A gap from dropping squares of the density: two N–H σ bonds of chloramine with its N–H4 bond stretched to 1.95 Å

Chloramine (ClH₂N, SMILES NCl), with its N–H4 bond stretched from 1.02 to 1.95 Å. Bond lengths in Å: N–H3 1.02. We keep 4 electrons in 4 localized RHF/6-31G* orbitals, and freeze the other 22. Filled in the mean field: 1 = σ(N–H3), 2 = σ(N–H4). Empty: 3 = σ*(N–H4), 4 = σ*(N–H3).
H = Σ h_pq E_pq + ½ Σ (pq|rs) (E_pq E_rs − δ_qr E_ps), where E_pq = a†_p↑ a_q↑ + a†_p↓ a_q↓. It is defined by these rounded integrals, in millihartree, with h_pq = h_qp and (pq|rs) = (qp|rs) = (rs|pq). Any others are small, and are set to zero.
h11 = −2505, h22 = −1730, h33 = −1511, h44 = −1392, h12 = −66, h13 = −38, h14 = −213, h23 = −339, h24 = −21, h34 = −31
(11|11) = 793, (11|22) = 413, (11|33) = 406, (11|44) = 682, (22|22) = 481, (22|33) = 483, (22|44) = 374, (33|33) = 517, (33|44) = 369, (44|44) = 658
(12|12) = 29, (13|13) = 26, (14|14) = 166, (23|23) = 186, (24|24) = 14, (34|34) = 15
(11|12) = −8, (11|13) = 1, (11|14) = 65, (11|23) = 167, (11|24) = 18, (11|34) = −4, (22|12) = 25, (22|13) = 19, (22|14) = 80, (22|23) = 31, (22|24) = −2, (22|34) = 1, (33|12) = 18, (33|13) = 14, (33|14) = 89, (33|23) = 3, (33|24) = −4, (33|34) = −3, (44|12) = −13, (44|13) = −2, (44|14) = 7, (44|23) = 144, (44|24) = 17, (44|34) = −7
(12|13) = 26, (12|14) = 13, (12|23) = 2, (12|24) = 12, (12|34) = 16, (13|14) = 5, (13|23) = 3, (13|24) = 14, (13|34) = 17, (14|23) = 60, (14|24) = −13, (14|34) = −6, (23|24) = 2, (23|34) = −6, (24|34) = 13

The aim is a proved window on the lowest singlet level, with a gap that comes from an operator below H whose levels can be written down. The exact low levels and their states were computed first, by diagonalization. No proof relies on them, but they were used to pose the problem, and help to choose where to start, which bounds to try or keep and when to stop. A ket such as |2ud0⟩ is the normalized, spin-adapted configuration with those occupations n1, n2, …, where u and d are single electrons that raise and lower the running spin by ½ (Condon–Shortley phases, creators in orbital order). Numbers are shown rounded, so 0.00 need not be exactly zero, and bounds are rounded outwards. Any number whose inputs aren't all shown comes from unrounded values, and a list of the lowest or largest may stop within a tie.

Setting up
E₁ ≤ E₂ ≤ … are the levels of H on the 20 singlet configurations of 4 electrons.
Measure energies from ⟨2200|H|2200⟩ = 2h11 + 2h22 + (11|11) + (22|22) + 4(11|22) − 2(12|12) = −2·2505 − 2·1730 + 793 + 481 + 4·413 − 2·29 = −5602. The mean field of |2200⟩, F_pq = h_pq + Σ_r n_r [(pq|rr) − ½(pr|rq)], has F11 = −915, F22 = −452, F33 = 55, F44 = 540, F12 = −49 and F34 = −44, with the rest at most 1 in size.
The lowest diagonal energies:
  |2200⟩ at 0
  ⟨2ud0|H|2ud0⟩ = F33 − F22 − (22|33) + 2(23|23) = 55 + 452 − 483 + 2·186 = 396 (σ(N–H4) → σ*(N–H4))
  ⟨2020|H|2020⟩ = 2F33 − 2F22 + (22|22) + (33|33) − 4(22|33) + 2(23|23) = 2·55 + 2·452 + 481 + 517 − 4·483 + 2·186 = 452 (σ(N–H4)² → σ*(N–H4)²)
  ⟨u2d0|H|u2d0⟩ = F33 − F11 − (11|33) + 2(13|13) = 55 + 915 − 406 + 2·26 = 616 (σ(N–H3) → σ*(N–H4))
  |2u0d⟩ at 646, |20ud⟩ at 850

A trial state for E₁
Let ψ be the normalized lowest state in a trial space of selected configurations, with the mean μ (an upper bound), the residual r = (H − μ)ψ and the variance σ² = |r|². Select |2200⟩. Then μ = 0.0 and σ² = 75300. Adding a configuration f, with residual r and Δ = H_ff − μ, should lower μ by the second-order gain √(Δ²/4 + r²) − Δ/2 ≈ r²/Δ. Each addition cancels its share of σ², but brings new residuals.
Candidates to add:
  |2020⟩: r = 186, Δ = 452, gain 67, share 46%
  |uudd⟩ (σ(N–H3) σ(N–H4) → σ*(N–H4) σ*(N–H3)): r = 80, Δ = 1343, gain 4.7, share 8%
  |udud⟩: r = −74, Δ = 1039, gain 5.2, share 7%
  |0202⟩ (σ(N–H3)² → σ*(N–H3)²): r = 166, Δ = 1965, gain 14, share 37%
Add |2020⟩ and |0202⟩, the best two of these for μ. Then μ = −78.68 and σ² = 11300. If the first level is E and the second is at least β > μ, then ⟨(H − E)(H − β)⟩ ≥ 0 gives Temple's bound E ≥ μ − σ²/(β − μ), whose last term is the loss.

Dropping every square
For any occupations ν, put ρ_pp = n_p − ν_p and, for p < q, ρ_pq = E_pq + E_qp. With a and b running over these pairs, H = c + Σ u_a ρ_a + W, where W = ½ Σ (a|b) ρ_a ρ_b and u_pq = h_pq + Σ_r [ν_r (pq|rr) − ½(pr|rq)]. Any part of W with a positive definite matrix is a sum of squares and can be dropped, as in Onsager's argument.
Take ν from |2200⟩, so that u_pq = F_pq + ½ Σ_r (ν_r − 1)(pr|rq):
  u11 = −915 + ½(793 + 29 − 26 − 166) = −600
  u22 = −452 + ½(29 + 481 − 186 − 14) = −297
  u33 = 55 + ½(26 + 186 − 517 − 15) = −105
  u44 = 540 + ½(166 + 14 − 15 − 658) = 293.5
  u14 = 0 + ½(65 + 12 − 17 − 7) = 26.5
  u23 = 0 + ½(26 + 31 − 3 − 13) = 20.5
  u12 = −35.5, u13 = −3.5, u34 = −35.5
There W has the mean ½ Σ (pq|pq)⟨ρ_pq²⟩ = 26 + 166 + 186 + 14 = 392, so c = −392. The matrix (a|b) is positive definite, by an exact check, so W ≥ 0. That leaves the one-electron operator 1402 + Σ u_pq E_pq. Rotating the orbitals to diagonalize u turns its diagonal into −604.9, −295.2, −105.9 and 297.4. The lowest fillings in this sector:
  2200, one singlet: 1402 − 2·604.9 − 2·295.17 = −398.1
  2110, one singlet: −398.1 + 295.2 − 105.9 = −208.8
  2020, one singlet: −398.1 + 2·295.17 − 2·105.9 = −19.6
So E₁ ≥ −399 and E₂ ≥ −209. With β = −209, which isn't above μ, there's no bound yet.

Keeping squares within bonds
To keep more, split the orbitals into pieces, and keep back from W some squares within single pieces. Borrow ½ε ρ_pq² for each pair across pieces, with ε the least whole number that makes the rest positive definite given Σ ρ_pp = 0. For such a pair u ρ_pq − ½ε ρ_pq² ≥ −(|u| + ε) m, where m can be n_p + n_q, 2 or 4 − n_p − n_q, and we take these for ν_p + ν_q below, at and above 2. What remains is a sum of independent pieces, whose levels add.
The pieces are (1,4) and (2,3). With nothing kept, ε = 0 and level 2 is β = −280, with the second singlet of (2,3). Each round scans a grid of multiples for each square, and a grid of changes to all of them at once. Each row is the best of one scan.
Changing these multiples of squares, with any others as they were (a negative one is borrowed):
  40(ρ14 − 0.2(ρ44 − ρ11))²: ε = 1, β = −208
  45(ρ23 − 0.1(ρ33 − ρ22))²: ε = 2, β = −109
  −100(ρ11 + ρ44)²: ε = 0, β = −280
  25(ρ14 − 0.2(ρ44 − ρ11))², 25(ρ23 − 0.1(ρ33 − ρ22))² and −50(ρ11 + ρ44)²: ε = 1, β = −135
Keep 45(ρ23 − 0.1(ρ33 − ρ22))². Level 2 then has the second singlet of (2,3).
Changing these multiples of squares:
  5(ρ14 − 0.2(ρ44 − ρ11))²: ε = 3, β = −104
  40(ρ23 − 0.1(ρ33 − ρ22))²: ε = 0, β = −117
  −100(ρ11 + ρ44)²: ε = 0, β = −97
  5(ρ14 − 0.2(ρ44 − ρ11))², 50(ρ23 − 0.1(ρ33 − ρ22))² and −50(ρ11 + ρ44)²: ε = 1, β = −73
Keep 5(ρ14 − 0.2(ρ44 − ρ11))², 50(ρ23 − 0.1(ρ33 − ρ22))² and −50(ρ11 + ρ44)². Level 2 then has the second singlet of (2,3).
Changing these multiples of squares:
  15(ρ14 − 0.2(ρ44 − ρ11))²: ε = 3, β = −65
  45(ρ23 − 0.1(ρ33 − ρ22))²: ε = 1, β = −93
  −100(ρ11 + ρ44)²: ε = 1, β = −73
  10(ρ14 − 0.2(ρ44 − ρ11))², 55(ρ23 − 0.1(ρ33 − ρ22))² and −100(ρ11 + ρ44)²: ε = 2, β = −50
Keep 10(ρ14 − 0.2(ρ44 − ρ11))², 55(ρ23 − 0.1(ρ33 − ρ22))² and −100(ρ11 + ρ44)². Level 2 then has the second singlet of (2,3). Another round finds nothing worth keeping.
Keeping 10(ρ14 − 0.2(ρ44 − ρ11))² + 55(ρ23 − 0.1(ρ33 − ρ22))² − 100(ρ11 + ρ44)², an exact check allows ε = 2. The pairs across pieces take c to −407 and the u_pp to −562.5, −259.5, −142.5 and 256. Each piece's levels, for 0, 1, 2, … electrons:
  (1,4): 727; 472, 1295; singlets 19, 861, 1664 and triplet 820; 166, 989; 114
  (2,3): 521; 315, 436; singlets 66, 338, 398 and triplet 119; −87, 34; −283
The lowest sums that can be a singlet:
  nothing excited: −407 + 18.57 + 66.27 = −322.2
  the second singlet of (2,3): −407 + 18.6 + 338.1 = −50.3
  one electron in (1,4) and three electrons in (2,3): −407 + 472.5 − 87 = −21.5
So E₁ ≥ −323 and E₂ ≥ −51. With β = −51, E₁ ≥ −78.68 − 11260/27.7 = −486.

Keeping the Coulomb terms
For a diagonal bound, keep back C = ½κ Σ (pp|qq) ρ_pp ρ_qq − ½η Σ ρ_pp² from W, and borrow ½ε ρ_pq² for each p < q, with ε large enough that the rest is positive definite given Σ ρ_pp = 0. Since ρ_pq is at most m = 2 − |n_p + n_q − 2| in size, H is at least the diagonal B = c + Σ u_pp ρ_pp + C − Σ |u_pq| m − ½ε Σ m². Scan 21 pairs of κ and η. With β for level 2 of B, these rows have the best pair and some others:
  κ = 0 and η = 0: ε = 0, β = −368.5
  κ = 0.5 and η = 0: ε = 22.5, β = −495.5
  κ = 0.8 and η = 0: ε = 231, β = −2272
  κ = 1 and η = 5: ε = 4588, β = −54554
  κ = 1 and η = 10: ε = 2225, β = −26208
  κ = 1 and η = 20: ε = 1044, β = −12056
  κ = 1 and η = 40: ε = 455.5, β = −5034
With κ = 0 and η = 0, an exact check allows ε = 0, and B is lowest in this sector for these occupations:
  2200, one singlet: −392 + 0 + 0 − 101 + 0 = −493
  2110, one singlet: −392 + 192 + 0 − 168.5 + 0 = −368.5
  2020, one singlet: −392 + 384 + 0 − 236 + 0 = −244
So E₁ ≥ −493 and E₂ ≥ −369. With β = −369, which isn't above μ, there's no bound yet.

Giving the squares back to the lowest configurations
On |2200⟩, |2ud0⟩, |2020⟩, |u2d0⟩, |2u0d⟩, |ud20⟩ and |20ud⟩, B is −493, −368.5, −244, −22, 73.5, 102.5 and 198, whereas H_ff is 0, 396, 452, 616, 646, 870 and 850. On the rest, B ≥ 332. Of six such sets of lowest configurations that were tried, this one best combines a wide gap with a small matrix.
Let i and j run over a model space, and on the span of the other configurations let H be at least a diagonal matrix with entries b_f > e. Completing the square in their amplitudes folds them into the effective Hamiltonian M_ij = H_ij − Σ_f H_if H_fj/(b_f − e) (Löwdin's partitioning). As H − e has no more negative eigenvalues than M − e, and M falls as e rises, level k is at least the lesser of e and M's k-th eigenvalue.
Fold into |2200⟩, |2ud0⟩, |2020⟩, |u2d0⟩, |2u0d⟩, |ud20⟩ and |20ud⟩, with b_f = B_f and e = 210. This e is a round value near the best one, which was found numerically. The largest terms:
  |u20d⟩: couplings 0, 104, 0, −30, 36, 6, −2; H_ff = 1105, b_f − e = 123
  |uudd⟩: couplings 80, 4.9, 104, 3.7, 17, −3.7, −20; H_ff = 1343, b_f − e = 240.5
  |udud⟩: couplings −74, −9.9, −28, 29, 21, −57, −91; H_ff = 1039, b_f − e = 240.5
  |u02d⟩: couplings 0, 106, 18, −2, −3, 8, 13; H_ff = 1557, b_f − e = 507
  |0202⟩: couplings 166, 0, 0, −8.5, −18, 0, 0; H_ff = 1965, b_f − e = 949
  |0ud2⟩: couplings 0, 166, 0, 13, −5, 6, −13; H_ff = 2361, b_f − e = 1208.5
  |0022⟩: couplings 0, 0, 166, 0, 0, −18, −7.1; H_ff = 2417, b_f − e = 1468
Then:
  M11 = 0 − 166²/949 − 80²/240.5 − 74²/240.5 − … = −82
  M22 = 396 − 104²/123 − 166²/1208.5 − 106²/507 − … = 256
  M33 = 452 − 104²/240.5 − 166²/1468 − 29²/239 − … = 380
  M44 = 616 − 30²/123 − 29²/240.5 − 41²/594 − … = 599
  M13 = 186 − 80·104/240.5 − 74·28/240.5 − 26·29/239 + … = 139
M's lower triangle:
  |2200⟩: −82
  |2ud0⟩: −1, 255.6
  |2020⟩: 139, −43, 380
  |u2d0⟩: 6, 65, −2, 599
  |2u0d⟩: 1, −71.5, −15, 23, 617
  |ud20⟩: −19, −4, −61, 203, −18, 851
  |20ud⟩: −16, −8, −66, −6, 149, 0.4, 791
Its lowest eigenvalues are −121, 214, 405, 498 and 556. So E₂ ≥ 210. With β = 210, E₁ ≥ −78.68 − 11260/289 = −117.7.

Improving the trial state for E₁
Candidates to add:
  |20ud⟩: r = 0.33·66.5 + 0.94·2.8 = 24.6, Δ = 929, gain 0.65, share 5%
  |uudd⟩: r = 0.941·79.67 − 0.3298·103.92 − 0.0764·104 = 32.75, Δ = 1422, gain 0.75, share 10%
  |udud⟩: r = −0.94·74 + 0.33·28 + 0.076·28 = −58, Δ = 1118, gain 3.0, share 30%
  |0022⟩ (σ(N–H3)² σ(N–H4)² → σ*(N–H4)² σ*(N–H3)²): r = −0.33·166 − 0.076·186 = −69, Δ = 2496, gain 1.9, share 42%
Add |uudd⟩, |udud⟩ and |0022⟩, the best three of these for the window. Then μ = −84.1 and σ² = 1690. So E₁ ≥ −84.1 − 1690/294 = −89.9. From here, aim for a window of at most 1 on E₁.
The largest |r| are 20 on |20ud⟩, 20 on |ud02⟩ and 15 on |0220⟩. Totals above each cut:
  above 20: two configurations, gain 0.67, share 48%
  above 10: five configurations, gain 1.3, share 79%
  above 5: 12 configurations, gain 1.5, share 99%
This step's goal is to bring the window on E₁ below 0.92. Of the cuts on |r| that were tried (20, 10 and 5), take the highest that meets the goal. Add all above 5, which takes the trial space from six to 18 configurations. Then μ = −85.7168 and σ² = 3.06. So E₁ ≥ −85.7168 − 3.06/296 = −85.7272.

Result
So E₁ lies in [−85.7272, −85.7168], a window of 0.0104. Diagonalization gives E₁ = −85.72148 and E₂ = 334 (computed).
Temple's loss with each β, for the states with σ² = 11300 and 3.06:
  no squares kept, β = −209: no bound
  squares within bonds, β = −51: 410 and 0.088
  Coulomb terms, β = −369: no bound
  folding, β = 210: 39 and 0.010
  the exact E₂, β = 334: 27 and 0.0073

A second case: two N–H σ bonds of chloramine with its N–H4 bond stretched to 1.15 Å

Chloramine (ClH₂N, SMILES NCl), with its N–H4 bond stretched from 1.02 to 1.15 Å. Bond lengths in Å: N–H3 1.02. We keep 4 electrons in 4 localized RHF/6-31G* orbitals, and freeze the other 22. Filled in the mean field: 1 = σ(N–H3), 2 = σ(N–H4). Empty: 3 = σ*(N–H4), 4 = σ*(N–H3).
Now H has these integrals:
h11 = −2582, h22 = −2411, h33 = −1561, h44 = −1495, h12 = −220, h13 = −52, h14 = −261, h23 = −286, h24 = −47, h34 = −30
(11|11) = 783, (11|22) = 473, (11|33) = 446, (11|44) = 681, (22|22) = 717, (22|33) = 643, (22|44) = 440, (33|33) = 639, (33|44) = 415, (44|44) = 660
(12|12) = 24, (13|13) = 22, (14|14) = 168, (23|23) = 172, (24|24) = 20, (34|34) = 18
(11|12) = 21, (11|13) = 1, (11|14) = 57, (11|23) = 127, (11|24) = 29, (11|34) = −3, (22|12) = 34, (22|13) = 31, (22|14) = 110, (22|23) = 52, (22|24) = 3, (22|34) = −2, (33|12) = 20, (33|13) = 23, (33|14) = 106, (33|23) = 5, (33|24) = −2, (33|34) = −7, (44|12) = 10, (44|13) = −2, (44|14) = 7, (44|23) = 116, (44|24) = 21, (44|34) = −7
(12|13) = 20, (12|14) = 13, (12|23) = 12, (12|24) = 16, (12|34) = 15, (13|14) = 3, (13|23) = −4, (13|24) = 14, (13|34) = 16, (14|23) = 57, (14|24) = −8, (14|34) = −8, (23|24) = 2, (23|34) = −7, (24|34) = 16

The aim is a proved window on the lowest singlet level, with a gap that comes from an operator below H whose levels can be written down. Again the exact levels and states were used to pose the problem, and help to choose where to start, which bounds to try or keep and when to stop.

Setting up
E₁ ≤ E₂ ≤ … are the levels of H on the 20 singlet configurations of 4 electrons.
Measure energies from ⟨2200|H|2200⟩ = 2h11 + 2h22 + (11|11) + (22|22) + 4(11|22) − 2(12|12) = −2·2582 − 2·2411 + 783 + 717 + 4·473 − 2·24 = −6642. The mean field of |2200⟩ has F11 = −877, F22 = −772, F33 = 423, F44 = 559, F12 = −165 and F34 = −45, with the rest at most 1 in size.
The lowest diagonal energies:
  |2200⟩ at 0
  ⟨2ud0|H|2ud0⟩ = F33 − F22 − (22|33) + 2(23|23) = 423 + 772 − 643 + 2·172 = 896 (σ(N–H4) → σ*(N–H4))
  ⟨u2d0|H|u2d0⟩ = F33 − F11 − (11|33) + 2(13|13) = 423 + 877 − 446 + 2·22 = 898 (σ(N–H3) → σ*(N–H4))
  ⟨2u0d|H|2u0d⟩ = F44 − F22 − (22|44) + 2(24|24) = 559 + 772 − 440 + 2·20 = 931 (σ(N–H4) → σ*(N–H3))
  |u20d⟩ at 1091

A trial state for E₁
Select |2200⟩. Then μ = 0.0 and σ² = 69500.
Candidates to add:
  |2020⟩ (σ(N–H4)² → σ*(N–H4)²): r = 172, Δ = 1518, gain 19, share 43%
  |uudd⟩: r = 74, Δ = 1840, gain 3.0, share 8%
  |udud⟩: r = −71, Δ = 1542, gain 3.3, share 7%
  |0202⟩ (σ(N–H3)² → σ*(N–H3)²): r = 168, Δ = 1927, gain 15, share 41%
Add |2020⟩ and |0202⟩, the best two of these for μ. Then μ = −33.47 and σ² = 11000.

Dropping every square
Take ν from |2200⟩, so that u_pq = F_pq + ½ Σ_r (ν_r − 1)(pr|rq):
  u11 = −877 + ½(783 + 24 − 22 − 168) = −568.5
  u22 = −772 + ½(24 + 717 − 172 − 20) = −497.5
  u33 = 423 + ½(22 + 172 − 639 − 18) = 191.5
  u44 = 559 + ½(168 + 20 − 18 − 660) = 314
  u12 = −165 + ½(21 + 34 + 4 + 8) = −131.5
  u14 = 0 + ½(57 + 16 − 16 − 7) = 25
  u23 = 0 + ½(20 + 52 − 5 − 16) = 25.5
  u13 = −2, u24 = 2, u34 = −35.5
There W has the mean ½ Σ (pq|pq)⟨ρ_pq²⟩ = 22 + 168 + 172 + 20 = 382, so c = −382. The matrix (a|b) is positive definite, by an exact check, so W ≥ 0. That leaves the one-electron operator 1750 + Σ u_pq E_pq. Rotating the orbitals to diagonalize u turns its diagonal into −669.9, −397.8, 182.9 and 324.3. The lowest fillings in this sector:
  2200, one singlet: 1750 − 2·669.9 − 2·397.8 = −385.4
  2110, one singlet: −385.4 + 397.8 + 182.9 = 195.3
  2101, one singlet: −385.4 + 397.8 + 324.3 = 336.7
So E₁ ≥ −386 and E₂ ≥ 195. With β = 195, E₁ ≥ −33.47 − 11000/228.5 = −82.

Keeping squares within bonds
The pieces are (1,4) and (2,3). With nothing kept, ε = 0 and level 2 is β = 130, with the second singlet of (2,3).
Changing these multiples of squares:
  45(ρ14 − 0.1(ρ44 − ρ11))²: ε = 1, β = 210
  40(ρ23 − 0.1(ρ33 − ρ22))²: ε = 0, β = 242
  −50(ρ11 + ρ44)²: ε = 0, β = 130
  25(ρ14 − 0.1(ρ44 − ρ11))², 25(ρ23 − 0.1(ρ33 − ρ22))² and 25(ρ11 + ρ44)²: ε = 0, β = 278
Keep 25(ρ14 − 0.1(ρ44 − ρ11))², 25(ρ23 − 0.1(ρ33 − ρ22))² and 25(ρ11 + ρ44)². Level 2 then has one electron in (1,4) and three electrons in (2,3).
Changing these multiples of squares:
  30(ρ14 − 0.1(ρ44 − ρ11))²: ε = 0, β = 283
  30(ρ23 − 0.1(ρ33 − ρ22))²: ε = 0, β = 283
  10(ρ11 + ρ44)²: ε = 0, β = 263
  30(ρ14 − 0.1(ρ44 − ρ11))², 30(ρ23 − 0.1(ρ33 − ρ22))² and 0(ρ11 + ρ44)²: ε = 0, β = 263
Keep 30(ρ23 − 0.1(ρ33 − ρ22))². Level 2 then has one electron in (1,4) and three electrons in (2,3). Another round finds nothing worth keeping.
Keeping 25(ρ14 − 0.1(ρ44 − ρ11))² + 30(ρ23 − 0.1(ρ33 − ρ22))² + 25(ρ11 + ρ44)², an exact check allows ε = 0. The pairs across pieces take c to −390 and the u_pp to −437, −366, 156 and 278.5. Each piece's levels, for 0, 1, 2, … electrons:
  (1,4): 975; 487, 1205; singlets 47, 817, 1487 and triplet 716.5; 328, 1047; 658
  (2,3): 733; 396, 921; singlets 55, 644, 1113 and triplet 523; 186, 711; 313
The lowest sums that can be a singlet:
  nothing excited: −390 + 47.3 + 55.3 = −287.4
  one electron in (1,4) and three electrons in (2,3): −390 + 486.9 + 186 = 282.9
  the second singlet of (2,3): −390 + 47.3 + 644.1 = 301.4
So E₁ ≥ −288 and E₂ ≥ 282. With β = 282, E₁ ≥ −33.47 − 10960/315.5 = −68.3.

Keeping the Coulomb terms
Scan 21 pairs of κ and η. With β for level 2 of B, these rows have the best pair and some others:
  κ = 0 and η = 0: ε = 0, β = 35
  κ = 0.5 and η = 0: ε = 17, β = −49.5
  κ = 0.8 and η = 0: ε = 208.5, β = −1693.5
  κ = 1 and η = 5: ε = 3214.5, β = −37760
  κ = 1 and η = 10: ε = 1552.5, β = −17826
  κ = 1 and η = 20: ε = 722, β = −7880
  κ = 1 and η = 40: ε = 307.5, β = −2946
With κ = 0 and η = 0, an exact check allows ε = 0, and B is lowest in this sector for these occupations:
  2200, one singlet: −382 + 0 + 0 − 109 + 0 = −491
  2110, one singlet: −382 + 689 + 0 − 272 + 0 = 35
  1210, one singlet: −382 + 760 + 0 − 225.5 + 0 = 152.5
So E₁ ≥ −491 and E₂ ≥ 35. With β = 35, E₁ ≥ −33.47 − 10960/68.5 = −194.

Giving the squares back to the lowest configurations
On |2200⟩, |2ud0⟩, |u2d0⟩, |2u0d⟩ and |u20d⟩, B is −491, 35, 152.5, 204 and 228.5, whereas H_ff is 0, 896, 898, 931 and 1091. On the rest, B ≥ 560. Of six such sets of lowest configurations that were tried, this one best combines a wide gap with a small matrix.
Fold into |2200⟩, |2ud0⟩, |u2d0⟩, |2u0d⟩ and |u20d⟩, with b_f = B_f and e = 555. This e is a round value near the best one, which was found numerically. The largest terms:
  |2020⟩: couplings 172, −66, −17, −9.9, 0; H_ff = 1518, b_f − e = 6
  |20ud⟩: couplings 2.8, −11, −16, 80, −12; H_ff = 1702, b_f − e = 175
  |ud20⟩: couplings 5.7, 21, 142, −16, 7; H_ff = 1647, b_f − e = 123.5
  |udud⟩: couplings −71, 2.8, 35, 38, 11; H_ff = 1542, b_f − e = 191.5
  |ud02⟩: couplings 11, 8, −16, 119, 20; H_ff = 1870, b_f − e = 368.5
  |0202⟩: couplings 168, 0, −11, −18, −71; H_ff = 1927, b_f − e = 393
Then:
  M11 = 0 − 172²/6 − 168²/393 − 74²/191.5 − … = −5062
  M22 = 896 − 66²/6 − 168²/1245 − 100²/1051.5 − … = 117
  M33 = 898 − 142²/123.5 − 17²/6 − 65²/317 − … = 659
  M44 = 931 − 119²/368.5 − 80²/175 − 9.9²/6 − … = 823
  M12 = 0 + 172·66/6 + 22·28/241 + 74·4.9/191.5 + … = 1909
M's lower triangle:
  |2200⟩: −5061.7
  |2ud0⟩: 1909, 117.5
  |u2d0⟩: 489, −71, 659
  |2u0d⟩: 295, −146, 12, 823
  |u20d⟩: 36, 70, −48, 135, 1035
Its eigenvalues are −5742, 583, 786, 835 and 1111. So E₂ ≥ 555. With β = 555, E₁ ≥ −33.47 − 10960/588.5 = −52.1.

Improving the trial state for E₁
Candidates to add:
  |ud20⟩ (σ(N–H3) σ(N–H4) → σ*(N–H4)²): r = 0.11·219 + 0.990·5.7 = 29.7, Δ = 1680, gain 0.52, share 8%
  |uudd⟩ (σ(N–H3) σ(N–H4) → σ*(N–H4) σ*(N–H3)): r = 0.990·74.5 − 0.11·98.7 − 0.085·99 = 54.5, Δ = 1873, gain 1.6, share 27%
  |udud⟩: r = −0.990·71 + 0.11·27 + 0.085·27 = −65, Δ = 1575, gain 2.7, share 39%
  |ud02⟩ (σ(N–H3) σ(N–H4) → σ*(N–H3)²): r = 0.085·223.4 + 0.990·11.3 = 30.2, Δ = 1903, gain 0.48, share 8%
  |0220⟩: r = 0.990·22 − 0.11·24 − 0.085·18 = 17.6, Δ = 2315, gain 0.13, share 3%
  |0022⟩ (σ(N–H3)² σ(N–H4)² → σ*(N–H4)² σ*(N–H3)²): r = −0.11·168 − 0.085·172 = −33, Δ = 3486, gain 0.31, share 10%
Add all but |ud20⟩ and |0220⟩, the best four of these for the window. Then μ = −38.00 and σ² = 1690. So E₁ ≥ −38.004 − 1690/593 = −40.86. Choosing by gain gives μ = −38.04, σ² = 2464, E₁ ≥ −42.20. From here, aim for a window of at most 1 on E₁.
The largest |r| are 27 on |ud20⟩, 21 on |2002⟩ and 19 on |0220⟩. This step's goal is to bring the window on E₁ below 0.92. Of the cuts on |r| that were tried (20 and 10), take the highest that meets the goal. Add all above 20, and then any whose new residuals are above it, which takes the trial space from seven to 10 configurations. Then μ = −38.831 and σ² = 179. So E₁ ≥ −38.831 − 179/594 = −39.133.

Result
So E₁ lies in [−39.133, −38.831], a window of 0.302. Diagonalization gives E₁ = −38.9473 and E₂ = 682 (computed).
Temple's loss with each β, for the states with σ² = 11000 and 179:
  no squares kept, β = 195: 48 and 0.77
  squares within bonds, β = 282: 35 and 0.56
  Coulomb terms, β = 35: 160 and 2.4
  folding, β = 555: 19 and 0.30
  the exact E₂, β = 682: 15 and 0.25